Driven two-photon Jaynes–Cummings model: third level of a sector

A doublet (σz = ±1, σ₊ = σ₋† = |↑⟩⟨↓|) couples to an untruncated oscillator a. In units of a's quantum,
H = a†a + 0.5σz + 0.3(a²σ₊ + a†²σ₋) + 1.5(σ₊ + σ₋).
Enclose the third-lowest eigenvalue E among the states that H connects to |0,↓⟩ (no quanta).

Bounds are rounded outwards (lower ones down, upper ones up). Gaps come from the printed numbers.

a²σ₊ annihilates |0,↓⟩, and σ₊ and a†²σ₋ alternately generate |0,↓⟩, |0,↑⟩, |2,↓⟩, |2,↑⟩, |4,↓⟩, …. In this chain d(n) = ⟨n|H|n⟩ and β(n) = ⟨n−1|H|n⟩², counting sites from 0.
|2j,↓⟩: d(2j) = 2j − 0.5, β(2j) = 0.09(2j)(2j−1).
|2j,↑⟩: d(2j+1) = 2j + 0.5, β(2j+1) = 2.25.
Thus d = −0.5, 0.5, 1.5, 2.5, 3.5, 4.5, 5.5, 6.5, … and β = 0, 2.25, 0.18, 2.25, 1.08, 2.25, 2.7, 2.25, ….

For any weight q > 0, a link can lower the energy by at most qψ(n)² + (β/q)ψ(n−1)², by a completed square. So H ≥ diag R, with R(n) = d(n) − q(n) − β(n+1)/q(n+1) and q(0) = 0. For the tail, q(2j) = 0.4(2j) and q(2j+1) = 1.5 give
R(2j) = 2j − 0.5 − 0.4(2j) − 1.5 = 1.2j − 2,
R(2j+1) = 2j + 0.5 − 1.5 − 0.225(2j+1) = 1.55j − 1.225.
Beyond site 9, R(n) ≥ R(10) = 4 ≥ x = 1.565, so there the pivots of H − x, eliminated inwards by p(n) = d(n) − x − β(n+1)/p(n+1), are at least q(n). From q(10) = 4, rounding down:
p(9): 6.935 − 8.1/4 → 4.91
p(8): 5.935 − 2.25/4.91 → 5.476
p(7): 4.935 − 5.04/5.476 → 4.014
p(6): 3.935 − 2.25/4.014 → 3.374
p(5): 2.935 − 2.7/3.374 → 2.134
p(4): 1.935 − 2.25/2.134 → 0.88
p(3): 0.935 − 1.08/0.88 → −0.293
p(2): −0.065 + 2.25/0.293 → 7.614
p(1): −1.065 − 0.18/7.614 → −1.089
p(0): −2.065 + 2.25/1.089 → 0.001
With two negative pivots, Sylvester's law of inertia allows at most two levels below x, so E ≥ 1.565.

Cutting the chain after site 9 can only raise each level (Ritz). At x = 1.567, rounding up:
p(9): 6.933 → 6.933
p(8): 5.933 − 2.25/6.933 → 5.609
p(7): 4.933 − 5.04/5.609 → 4.035
p(6): 3.933 − 2.25/4.035 → 3.376
p(5): 2.933 − 2.7/3.376 → 2.134
p(4): 1.933 − 2.25/2.134 → 0.879
p(3): 0.933 − 1.08/0.879 → −0.295
p(2): −0.067 + 2.25/0.295 → 7.561
p(1): −1.067 − 0.18/7.561 → −1.09
p(0): −2.067 + 2.25/1.09 → −0.002
Three are negative, so E < 1.567.

Likewise, with more digits and enough sites to converge, for levels 1 to 4:
level | uncoupled | lower | upper
1 | −0.5 | −1.6059 | −1.6058
2 | 0.5 | 0.2352 | 0.2353
3 | 1.5 | 1.5656 | 1.5657
4 | 2.5 | 1.9873 | 1.9874
Levels 3 and 4 stay at least 0.421 apart.

Levels 2 to 4 have the mean spacing D ≈ 0.876. Each row is a separate certificate, whose pivots keep more digits than the worked ones.
last site kept | lower (pivots) | upper (chain cut there) | gap/D | time
2 | 0.32 (tail) | 1.90 | 1.8 | 2 ms
3 | 0.40 (tail) | 1.63 | 1.4 | 3 ms
5 | 1.551 | 1.581 | 0.034 | 3 ms
7 | 1.5647 | 1.5664 | 0.0019 | 3 ms
10 | 1.5656397 | 1.5656425 | 3.2e-6 | 5 ms
12 | 1.565642005 | 1.565642018 | 1.5e-8 | 5 ms
(tail): set by the least R further out.

The uncertified eigenvector's largest weights are 55.7% on |0,↑⟩, 29.3% on |0,↓⟩ and 6.3% on |4,↓⟩, with ⟨a†a⟩ ≈ 0.523 and ⟨σz⟩ ≈ 0.268.